Shooting with a truncated series for a quadratic-plus-quartic potential in two dimensions

(a) A particle in two dimensions has H = −∇² + V with V = r⁴ − r²/4 (ħ²/2m = 1). E₀ is its lowest energy with angular momentum ℓ = 3. Enclose E₀ with a few terms of a Taylor series.
(b) As in (a), with V = r⁴ − r².
(c) As in (a), with V = r⁴ − 2r².

Bounds are rounded outwards (lower ones down, upper ones up). Gaps and percentages come from the rounded numbers as printed.

(a) Writing ψ = r³e^(3iθ)f(r) makes f a radial function in 8 dimensions, with ∇²f = f″ + 7f′/r and weight r⁷.

Solve (H − E)Pφ = 0 by a series P = Σcₙrⁿ with c₀ = 1, and cut it off, leaving (H − E)Pφ = Rφ. If P > 0 and R ≥ 0, Barta's inequality gives E₀ ≥ E. If R ≤ 0 up to a first zero of P, then Pφ cut off there is a trial state, and E₀ ≤ E.

With E = 11 and φ = e^(−5r²/4), n(n + 6)cₙ = (5n − 1)cₙ₋₂ − (13/2)cₙ₋₄ + cₙ₋₆. So c₂ = 9/16 and c₄ = (171/16 − 13/2)/40 = 67/640. Stopping there,
  P = 67r⁴/640 + 9r²/16 + 1 > 0
  R = 67r⁸/640 − 151r⁶/1280 + 243r⁴/640 = (67/640)r⁴(r² − 151/268)² + 47539r⁴/137216 ≥ 0
so E₀ ≥ 11.

With E = 13 and φ = e^(−r²), n(n + 6)cₙ = (4n − 5)cₙ₋₂ − (17/4)cₙ₋₄ + cₙ₋₆. So c₂ = 3/16 and c₄ = (33/16 − 17/4)/40 = −7/128. Stopping there,
  P(3) = 1 + 27/16 − 567/128 < 0
  −R = 7r⁸/128 − 215r⁶/512 + 107r⁴/128 = (7/128)r⁴(r² − 215/56)² + 1711r⁴/57344 ≥ 0 up to r = 3
so E₀ ≤ 13.

So 11.00 ≤ E₀ ≤ 13.00, a gap of 16% of the height above the bottom of the well (12.4). Numerically (uncertified) E₀ ≈ 12.368. On the same scale the lower bound misses it by 11%, and the upper by 5.1%.

(b) With E = 10 and φ = e^(−5r²/4), n(n + 6)cₙ = 5ncₙ₋₂ − (29/4)cₙ₋₄ + cₙ₋₆. So c₂ = 10/16 = 5/8 and c₄ = (25/2 − 29/4)/40 = 21/160. Stopping there,
  P = 21r⁴/160 + 5r²/8 + 1 > 0
  R = 21r⁸/160 − 209r⁶/640 + 13r⁴/32 = (21/160)r⁴(r² − 209/168)² + 43679r⁴/215040 ≥ 0
so E₀ ≥ 10.

With E = 12 and φ = e^(−r²), n(n + 6)cₙ = (4n − 4)cₙ₋₂ − 5cₙ₋₄ + cₙ₋₆. So c₂ = 4/16 = 1/4 and c₄ = (3 − 5)/40 = −1/20. Stopping there,
  P(4) = 1 + 4 − 64/5 < 0
  −R = r⁸/20 − r⁶/2 + 5r⁴/4 = (1/20)r⁴(r² − 5)² ≥ 0 up to r = 4
so E₀ ≤ 12.

So 10.00 ≤ E₀ ≤ 12.00, a gap of 18% of the height above the bottom of the well (11.1). Numerically (uncertified) E₀ ≈ 10.884. On the same scale the lower bound misses it by 8.0%, and the upper by 10%.

(c) With E = 8 and φ = e^(−r²), n(n + 6)cₙ = 4ncₙ₋₂ − 6cₙ₋₄ + cₙ₋₆. So c₂ = 8/16 = 1/2, c₄ = (8 − 6)/40 = 1/20, c₆ = (6/5 − 3 + 1)/72 = −1/90, c₈ = (−16/45 − 3/10 + 1/2)/112 = −1/720 and c₁₀ = (−1/18 + 1/15 + 1/20)/160 = 11/28800. Stopping there,
  P = 11r¹⁰/28800 − r⁸/720 − r⁶/90 + r⁴/20 + r²/2 + 1 = (r² − 8)²(11r⁶/28800 + 71r⁴/20480 + 3r²/256 + 1/64) + 1157r⁸/921600 + 59r⁶/7200 > 0
  R = 11r¹⁴/28800 − 53r¹²/14400 + 7r¹⁰/450 = (11/28800)r¹⁰(r² − 53/11)² + 2119r¹⁰/316800 ≥ 0
so E₀ ≥ 8.

With E = 28/3 and φ = e^(−r²), n(n + 6)cₙ = (4n − 4/3)cₙ₋₂ − 6cₙ₋₄ + cₙ₋₆. So c₂ = (20/3)/16 = 5/12, c₄ = (55/9 − 6)/40 = 1/360 and c₆ = (17/270 − 5/2 + 1)/72 = −97/4860. Stopping there,
  P(3) = 1 + 15/4 + 9/40 − 291/20 < 0
  −R = 97r¹⁰/4860 − 397r⁸/3240 + 773r⁶/3645 = (97/4860)r⁶(r² − 3)² + r⁶(473/14580 − r²/360) ≥ 0 up to r = 3
so E₀ ≤ 28/3 < 9.34.

So 8.00 ≤ E₀ ≤ 9.34, a gap of 14% of the height above the bottom of the well (9.76). Numerically (uncertified) E₀ ≈ 8.755. On the same scale the lower bound misses it by 7.7%, and the upper by 6.0%.